A moment hierarchy for spins 1/2 on a tube of 3 stacked hexagons

All 18 sites have spin s = 1/2. H = Σ J Sᵢ·Sⱼ over 30 bonds:
J = 1 on the path 1–2–…–6, the path 7–8–…–12, the path 13–14–…–18, 1–6, 1–7, 2–8, 3–9, 4–10, 5–11, 6–12, 7–12, 7–13, 8–14, 9–15, 10–16, 11–17, 12–18, 13–18
It has 262,144 states and 24 site symmetries. Enclose its ground-state energy E₀.

Bounds are rounded outwards (lower ones down, upper ones up). Gaps and percentages come from the printed bounds.

Luttinger–Tisza. As a matrix, J + diag(μ) ⪰ 0 for μ = 3 on {1…6,13…18} and 4 on {7…12}. Then H + ½Σ μSᵢ² is a sum of squares, and E₀ ≥ −½Σ μ s(s+1) = −½(12×3×0.75 + 6×4×0.75) ≥ −22.500. With s² instead, unentangled states have ⟨H⟩ ≥ −7.500.

Or split H into solvable pieces and their symmetry images, and add up the minima. S(A) sums the spins on the sites A:
  0.5 S₇·S(1,8,12,13) ≥ −0.5×(1/2)×(2 + 1) = −0.75 [6 images]
  0.5 S₁·S(2,6,7) ≥ −0.5×(1/2)×(3/2 + 1) = −0.625 [12 images]
Pairs in several pieces get their full J: 2×0.5 = 1 on 1–2, 1–7, 7–8 (and pairs equivalent by symmetry). So E₀ ≥ −6×0.75 − 12×0.625 = −12. Luttinger–Tisza's optimum would make 0.5 S₇·S(1,8,12,13) ≈ −1.50, below its minimum.

Singlets on 1–6, 2–3, 4–5, 7–13, 8–14, 9–15, 10–16, 11–17, 12–18 give E₀ ≤ −9×0.75 = −6.75.

Matrix-product states of spin 0 keeping 10, 30, 100 and 126 multiplets (1 s) certify E₀ ≤ −10.851, −10.980, −10.986 and −10.986. From below, minimize ⟨H⟩ over moments that obey ⟨O†O⟩ ≥ 0 for O in a growing span of operators, and two commutator conditions that any ground state meets. Quadratics are Sᵢ·Sⱼ, Sᵢ×Sⱼ and the symmetric traceless tensors SᵢᵃSⱼᵇ. Gaps are relative to the best trial energy, −10.986:
  the identity and the 18 spins, which is Luttinger–Tisza with the best μ (14 moments, <0.1 s): E₀ ≥ −22.500, gap 105%
  + quadratics on the 30 bonds (86 moments, 0.1 s): E₀ ≥ −11.445, gap 4.2%
  + quadratics on 78 pairs within distance 2 (322 moments, 0.4 s): E₀ ≥ −11.323, gap 3.1%
  + quadratics on all 153 pairs (474 moments, 1 s): E₀ ≥ −11.176, gap 1.7%
  + ⟨[H, Sᵢ·Sⱼ×Sₖ]⟩ = 0 (474 moments, 0.8 s): E₀ ≥ −11.164, gap 1.6%
  + ⟨[O†, [H, O]]⟩ ≥ 0 (474 moments, 2 s): E₀ ≥ −11.098, gap 1.0%
  + Sᵢ(Sⱼ·Sₖ) and Sᵢ·Sⱼ×Sₖ on connected sites (1517 moments, 5 s): E₀ ≥ −11.019, gap 0.30%
So −0.6122 ≤ E₀/18 ≤ −0.6103. Entanglement gains at least −7.5 + 10.986 = 3.486, and the enclosure's width, 0.033, is 0.95% of that.

The quadratics gain 11.324 in reaching −11.176. That bound falls to −11.267 (under 1% of the gain lost) without Sᵢ·Sⱼ, falls to −11.216 (under 1% of the gain lost) without Sᵢ×Sⱼ and falls to −11.185 (under 1% of the gain lost) without the tensors.

Uncertified mean ⟨Sᵢ·Sⱼ⟩ in the last relaxation (trial state in brackets), for 102 of the 153 pairs:
  distance 1: −0.390 (−0.389) on 12 pairs like 1–2, −0.364 (−0.362) on 12 pairs like 1–7, −0.328 (−0.329) on 6 pairs like 7–8
  distance 2: 0.191 (0.190) on 12 pairs like 1–3, 0.208 (0.208) on 24 pairs like 1–8, 0.183 (0.183) on 6 pairs like 1–13, 0.173 (0.174) on 6 pairs like 7–9
  distance 3: −0.187 (−0.186) on 6 pairs like 1–4
  distance 4: 0.153 (0.155) on 12 pairs like 1–10
  distance 5: −0.149 (−0.153) on 6 pairs like 1–16
The pieces' gap of 9.2% arises as the trial state's unrounded correlations give 0.5 S₇·S(1,8,12,13) ≈ −0.69 against −0.75 and 0.5 S₁·S(2,6,7) ≈ −0.57 against −0.625.

With ⟨H⟩ at most the trial energy, quadratics and commutators certify that in any ground state ⟨Sᵢ·Sⱼ⟩, averaged over the 6 pairs like 7–8, is in [−0.357, −0.295], below the unentangled limit −0.25. Likewise S(S+1) ≤ 0.7, so the total spin is 0. As no loop is frustrated, Lieb–Mattis agrees.